Metropolis dynamics of an Ising chain with second-neighbour coupling

Each site of an infinite chain has a spin + or −. A configuration's weight has a factor 2 for each pair of equal neighbours, 2/3 for each equal pair at distance 2 and 2 for each + spin. Each site flips at the rate min(1, new weight/old weight). Bound the generator's gap Δ in equilibrium.

All bounds are rounded outwards (lower ones down, upper ones up), and the certificate's g − Σa is rounded down. The percentage width comes from the printed bounds, as does the percentage after “at least”, which is rounded down.

Minus the generator is H = Σhᵢ, where hᵢ flips site i (the dot), and is a projector times the sum g of its two rates:
context | + → − | − → + | g
++·++ | 9/32 | 1 | 41/32
++·+− −+·++ | 1/8 | 1 | 9/8
++·−+ +−·++ | 1 | 8/9 | 17/9
++·−− +−·+− −+·−+ −−·++ | 1/2 | 1 | 3/2
+−·−+ | 1 | 2/9 | 11/9
+−·−− −−·−+ | 1 | 1/2 | 3/2
−+·+− | 1/18 | 1 | 19/18
−+·−− −−·+− | 2/9 | 1 | 11/9
−−·−− | 8/9 | 1 | 17/9

Path coupling gives Δ ≥ κ if a one-site difference between two copies always heals faster, by κ, than it spreads. It spreads to a neighbour at the difference of that neighbour's two flip rates. The worst contexts, one for each net rate:
context | healing rate | spreading rates at offsets −2,−1,1,2 | net
++++·+−−+ | 9/8 | 5/32, 23/32, 1/2, 1/9 | −13/36
++++·+++− | 41/32 | 5/32, 23/32, 23/32, 5/72 | −55/144
−−−+·−−−− | 11/9 | 0, 2/3, 1/2, 1/2 | −4/9
++++·++++ | 41/32 | 5/32, 23/32, 23/32, 5/32 | −15/32
+−−+·−−−− | 11/9 | 1/9, 2/3, 1/2, 1/2 | −5/9
So it fails.

On 2 free sites (in parentheses) between fixed ones, the slowest blocks of H are
++(++,+−,−+,−−)++: [[162,−81,−81,0], [−288,576,0,−288], [−288,0,576,−288], [0,−256,−256,512]]/288, eigenvalues 0, 1, 2, 481/144
++(++,+−,−+,−−)+− (and 1 more with this spectrum): [[117,−36,−81,0], [−288,576,0,−288], [−288,0,432,−144], [0,−256,−288,544]]/288, characteristic polynomial x(576x³ − 3338x² + 5763x − 2970), eigenvalues 0, 0.964, 1.72, 3.11
+−(++,+−,−+,−−)−+: [[2,−1,−1,0], [−2,4,0,−2], [−2,0,4,−2], [0,−1,−1,2]]/2, eigenvalues 0, 1, 2, 3
−+(++,+−,−+,−−)+−: [[2,−1,−1,0], [−8,12,0,−4], [−8,0,12,−4], [0,−8,−8,16]]/8, characteristic polynomial x(2x − 3)(8x² − 30x + 21), eigenvalues 0, (15 − √57)/8, 3/2, (15 + √57)/8
−−(++,+−,−+,−−)−−: [[4,−2,−2,0], [−9,17,0,−8], [−9,0,17,−8], [0,−9,−9,18]]/9, characteristic polynomial x(9x − 17)(81x² − 351x + 266), eigenvalues 0, (39 − √457)/18, 17/9, (39 + √457)/18

On 3 free sites, the slowest blocks of H are
−+(+++,++−,+−+,+−−,−++,−+−,−−+,−−−)+−: [[153,−36,−81,0,−36,0,0,0], [−288,592,0,−288,0,−16,0,0], [−288,0,576,−144,0,0,−144,0], [0,−256,−288,608,0,0,0,−64], [−288,0,0,0,592,−16,−288,0], [0,−288,0,0,−288,864,0,−288], [0,0,−288,0,−256,0,608,−64], [0,0,0,−288,0,−64,−288,640]]/288, eigenvalues 0, 0.925, (75 − √1153)/36, 1.94, 2.17, …
−+(+++,++−,+−+,+−−,−++,−+−,−−+,−−−)−− (and 1 more with this spectrum): [[54,−36,−9,0,−9,0,0,0], [−72,112,0,−36,0,−4,0,0], [−72,0,180,−72,0,0,−36,0], [0,−72,−36,124,0,0,0,−16], [−72,0,0,0,124,−16,−36,0], [0,−72,0,0,−72,216,0,−72], [0,0,−72,0,−72,0,208,−64], [0,0,0,−72,0,−36,−72,180]]/72, eigenvalues 0, 0.944, 1.16, 1.95, 2.24, …

A short certificate, checked exactly, is M = 0.5{h₁,h₂} + 0.5{h₂,h₃} + {h₁,h₃} + ΣᵢΣ_P aᵢ(P) g(P) Pᵢ ≥ 0, where h = Σg(P) P, with one projector P for each context:
context | g | a₁, a₂, a₃ | g − Σa
++·++ | 41/32 | 0.17, 0.15, 0.18 | 0.78125
++·+− | 9/8 | 0.03, 0.15, 0.16 | 0.785
++·−+ | 17/9 | 0.42, 0.36, 0.32 | 0.788
++·−− | 3/2 | 0.25, 0.25, 0.22 | 0.78
+−·++ | 17/9 | 0.32, 0.36, 0.42 | 0.788
+−·+− | 3/2 | 0.38, 0.15, 0.19 | 0.78
+−·−+ | 11/9 | 0.6, −0.7, 0.54 | 0.782
+−·−− | 3/2 | 0.3, 0.1, 0.32 | 0.78
−+·++ | 9/8 | 0.2, 0.2, −0.06 | 0.785
−+·+− | 19/18 | −0.05, 0.38, −0.06 | 0.785
−+·−+ | 3/2 | 0.2, 0.15, 0.37 | 0.78
−+·−− | 11/9 | 0.1, 0, 0.34 | 0.782
−−·++ | 3/2 | 0.2, 0.25, 0.27 | 0.78
−−·+− | 11/9 | 0.33, 0, 0.11 | 0.782
−−·−+ | 3/2 | 0.35, 0.1, 0.27 | 0.78
−−·−− | 17/9 | 0.4, 0.4, 0.3 | 0.788
The anticommutators have total weight 1 at each distance up to 2, as in H², and farther terms commute and have products ≥ 0. So the translates of M add up to at most H² − 0.78H, and Δ ≥ 0.78.

The transfer matrix on ++, +−, −+, −− is [[8,3,0,0], [0,0,4,6], [12,2,0,0], [0,0,6,4]]/3. From 81x⁴ − 324x³ + 216x² − 360x − 400 = 0 its top eigenvalue is 3.701, with left vector (1, 0.3168, 0.2587, 0.2675) and right (1, 1.035, 1.267, 1.070). Unrounded, these give P(+++) = 0.371, P(++−) = 0.144, P(+−+) = 0.0745, P(+−−) = 0.0943, P(−++) = 0.144, P(−+−) = 0.0248, P(−−+) = 0.0943, P(−−−) = 0.0531.

Upper bounds. A test function Σₓe^(ikx)uₓ gives Δ ≤ f/S, its Dirichlet form over its variance, per site. Below, [w] is 1 where the string w occurs and 0 elsewhere. For u = spin at k = π/3, f sums probability × rate × |change|² over one direction of each move that contributes: +(−→+)+ 0.0745 × 1 × 4; ++(−→+)−+ 0.0515 × 8/9 × 4; ++(−→+)−− 0.0290 × 1 × 4; −+(−→+)− 0.0139 × 1 × 4; +−(−→+)++ 0.0515 × 8/9 × 4; +−(−→+)+− 0.00888 × 1 × 4; +−(−→+)−+ 0.0217 × 2/9 × 4; +−(−→+)−− 0.0122 × 1/2 × 4; −−(−→+)+ 0.0340 × 1 × 4; −−(−→+)−+ 0.0122 × 1/2 × 4; −−(−→+)−− 0.00689 × 1 × 4. S is the Fourier sum of the covariances at all distances, and both come from unrounded values. The best few distinct bounds from each length of string, with k the best multiple of π/2 or π/3 for each u:
u | mean | covariance at distance 0, 1, … | k | S | f | Δ ≤
spin | 0.368 | 0.865, 0.190, −0.0882 | π/3 | 1.257 | 1.103 | 0.878
[++] | 0.515 | 0.250, 0.106, 0.00210 | π/3 | 0.399 | 0.401 | 1.01
[−−] | 0.147 | 0.126, 0.0314, −0.00261 | π/3 | 0.1766 | 0.2491 | 1.42
[+++] | 0.371 | 0.233, 0.130, 0.0549 | 0 | 0.584 | 0.713 | 1.23
[++−] | 0.144 | 0.123, −0.0207, −0.0207 | π/3 | 0.1330 | 0.1863 | 1.41
[++++] | 0.267 | 0.196, 0.121, 0.0673, 0.0285 | 0 | 0.620 | 0.830 | 1.34
Optimizing u on 3, 4, 5, 7, 9 sites (4, 8, 16, 64, 256 parameters, 0.7 s) gives Δ ≤ 0.8652, 0.8609, 0.8605, 0.8604, 0.8604 at k = π/3.

Lower bounds. Let εₘ be the least nonzero level of m consecutive terms with the worst fixed boundary. Terms more than 2 apart commute, so their products are ≥ 0, and ‖h‖ ≤ 17/9. Squaring the block and adding its translates, as Knabe did, then gives Δ ≥ (mεₘ − 2² × 17/9)/(m − 2), which no length below makes positive. More flexibly, a semidefinite program makes Σᵢⱼhᵢhⱼ/(m − |i − j|) − γΣhᵢ/m + Y⊗1 − 1⊗Y ≥ 0 on the block, where Y acts on the excited states of m − 1 terms, within each class of strings that they connect. Over all translates Y cancels and only distant products are missing, so H² ≥ γH and Δ ≥ γ.
m | largest matrix | εₘ ≥ | that boundary | unknowns in Y | γ | seconds
3 | 8 | 0.9245 | −+…+− | 96 | 0.818 | 0.09
4 | 16 | 0.9414 | −+…−− | 448 | 0.8531 | 0.2
5 | 32 | 0.9251 | −+…−− | 1920 | 0.8580 | 2
6 | 64 | 0.9071 | −+…+− | – | not run | 0.03
7 | 128 | 0.9080 | −+…+− | – | not run | 0.1
8 | 256 | 0.8969 | ++…++ | – | not run | 0.6

What mattered at m = 5. Each version of that inequality is limited by a worst block state (uncertified), whose products at distance 0, 1, … add up to about the best γ, in units of its energy. With Y = 0 it has 18, 32, <1, 32, 18% of its energy on successive terms, whereas Y forces equal shares.
version | % of its energy in the leading contexts | products by distance | γ
Y = 0 | ++·++: 39, ++·−+: 15, +−·++: 15, ++·−−: 9, the rest: 22 | 1.499, −0.511, −0.269, 0.003, ≈0 | 0.721
no products beyond distance 2 | ++·++: 28, ++·−+: 12, +−·++: 12, ++·−−: 10, the rest: 38 | 1.493, −0.389, −0.269 | 0.834
full | ++·++: 26, ++·−+: 13, +−·++: 13, ++·−−: 10, the rest: 38 | 1.500, −0.399, −0.251, 0.007, 0.001 | 0.8580

So 0.8580 ≤ Δ ≤ 0.8604, a width of 0.28% of the upper bound. The level ε₈ exceeds Δ by at least 4.2%.